Ground-state bootstrap of a Kerr oscillator with one- and two-photon driving

A bosonic mode a has, with no cut-off on the number of quanta,
  H = a†²a² + 2a†a − 0.25(a† + a) + 0.25(a†² + a²).
Bound its lowest eigenvalue E₀ on both sides.

Bounds, including derived ones, are rounded outwards (lower ones down, upper ones up). Widths and growth factors come from the printed numbers, and keep two significant digits.

Means are taken in a ground state, averaged over complex conjugation, so they are real. The equation of motion is
  [a, H] = 2a†a² + 0.5a† + 2a − 0.25
For y(m, n) = ⟨a†ᵐaⁿ⟩, stationarity is the recursion
  2(m − n) y(m + 1, n + 1) − 0.5n y(m + 1, n − 1) + (m − n)(m + n + 1) y(m, n) + 0.5m y(m − 1, n + 1) + 0.25n y(m, n − 1) − 0.25m y(m − 1, n) − 0.25n(n − 1) y(m, n − 2) + 0.25m(m − 1) y(m − 2, n) = 0
Some of its first cases, as ⟨[O, H]⟩ = 0, are
  O = a: 2⟨a†a²⟩ + 2.5⟨a⟩ − 0.25 = 0
  O = a²: 4⟨a†a³⟩ + 6⟨a²⟩ + ⟨a†a⟩ − 0.5⟨a⟩ + 0.5 = 0
  O = a†a²: 2⟨a†²a³⟩ − 0.5⟨a³⟩ + 5⟨a†a²⟩ + 0.25⟨a²⟩ − 0.5⟨a†a⟩ + 0.5⟨a⟩ = 0
  O = a³: 6⟨a†a⁴⟩ + 12⟨a³⟩ + 1.5⟨a†a²⟩ − 0.75⟨a²⟩ + 1.5⟨a⟩ = 0
No operator lowers the ground energy, so ⟨O†[H, O]⟩ ≥ 0:
  O = a: −2⟨a†²a²⟩ − 0.5⟨a²⟩ − 2⟨a†a⟩ + 0.25⟨a⟩ ≥ 0
  O = a†: 2⟨a†²a²⟩ + 0.5⟨a²⟩ + 6⟨a†a⟩ − 0.25⟨a⟩ + 2 ≥ 0
  O = a†a: −⟨a²⟩ + 0.25⟨a⟩ ≥ 0
  O = a²: −4⟨a†³a³⟩ − ⟨a†a³⟩ − 6⟨a†²a²⟩ + 0.5⟨a†a²⟩ − 0.5⟨a²⟩ ≥ 0
  O = a†²: 4⟨a†³a³⟩ + ⟨a†a³⟩ + 30⟨a†²a²⟩ − 0.5⟨a†a²⟩ + 2.5⟨a²⟩ + 48⟨a†a⟩ − ⟨a⟩ + 12 ≥ 0

For a short certificate, H equals −0.048 + v†Gv, where the positive pivots of G's Gaussian elimination show that it is a sum of squares:
  v = (a², a, a†, 1), G = [1, 0, 0, 0.0767; 0, 1.9848, 0.1733, −0.23; 0, 0.1733, 0.0152, −0.02; 0.0767, −0.23, −0.02, 0.0328], pivots ≈ 1.0, 2.0, 6.9×10⁻⁵, 1.7×10⁻⁴
So E₀ ≥ −0.048.

By themselves, squares O†O with O above degree 2 add nothing, since their leading terms can't cancel. They count in the rows that impose both ⟨O†O⟩ ≥ 0 and ⟨O†[H, O]⟩ ≥ 0. The table has the least and greatest ⟨H⟩ that the constraints allow, for all O up to a degree, from exactly checked semidefinite duals. The width between them is relative to 0.0225, the best upper bound's gain over the best coherent state, whose energy is about −0.0249.

constraints | free moments | lower | upper | width | seconds
squares only | 8 | −0.047433 | none | — | 0.01
both, degree 2 | 7 | −0.047433 | −0.04721 | 0.0099 | 0.02
both, degree 3 | 10 | −0.0474189595 | −0.0474189553 | 1.9×10⁻⁷ | 0.04

A trial state with 70 oscillator states gives E₀ ≤ −0.0474189593. With constraints left out at degree 3, and a looser tolerance that alone can cost up to 3×10⁻¹⁰, each bound's distance from the opposite end of the best interval, [−0.0474189595, −0.0474189593], grows by the factor in brackets:

restriction | lower | upper
O above degree 2 only annihilates | −0.0474257 (×34000) | −0.047363 (×13000)
O above degree 2 has at most one creation operator | −0.0474189601 (×4.0) | −0.047363 (×13000)
⟨O†[H, O]⟩ ≥ 0 only to degree 2, stationarity kept | −0.0474189598 (×2.5) | −0.047363 (×13000)
⟨O†O⟩ only to degree 2 | −0.0474266 (×38000) | −0.0474177 (×300)

With ⟨H⟩ at most the trial state's energy, the constraints bound other means, beside uncertified values.

mean of | certified at degree 3 | an optimum with squares only
a†a | [0.01872, 0.01873] | 0.019
a†²a² | [0.005842, 0.005845] | 0.0059
a† + a | [0.21143, 0.21144] | 0.21
a†² + a² | [−0.15139, −0.15138] | −0.15

The best coherent state, rounded to a = 0.1, gives E₀ ≤ −0.0249. On the Fock states |0⟩, |1⟩, |2⟩,
  H = [0, −0.25, 0.25√2; −0.25, 2, −0.25√2; 0.25√2, −0.25√2, 6],
and the vector (1, 0.11, −0.05) gives E₀ ≤ −0.04658. The ratio ⟨a†²a²⟩/⟨a†a⟩² is in [16.652, 16.680], so the quanta are bunched. The variance of a + a† is in [0.8413, 0.8414], below the vacuum's 1.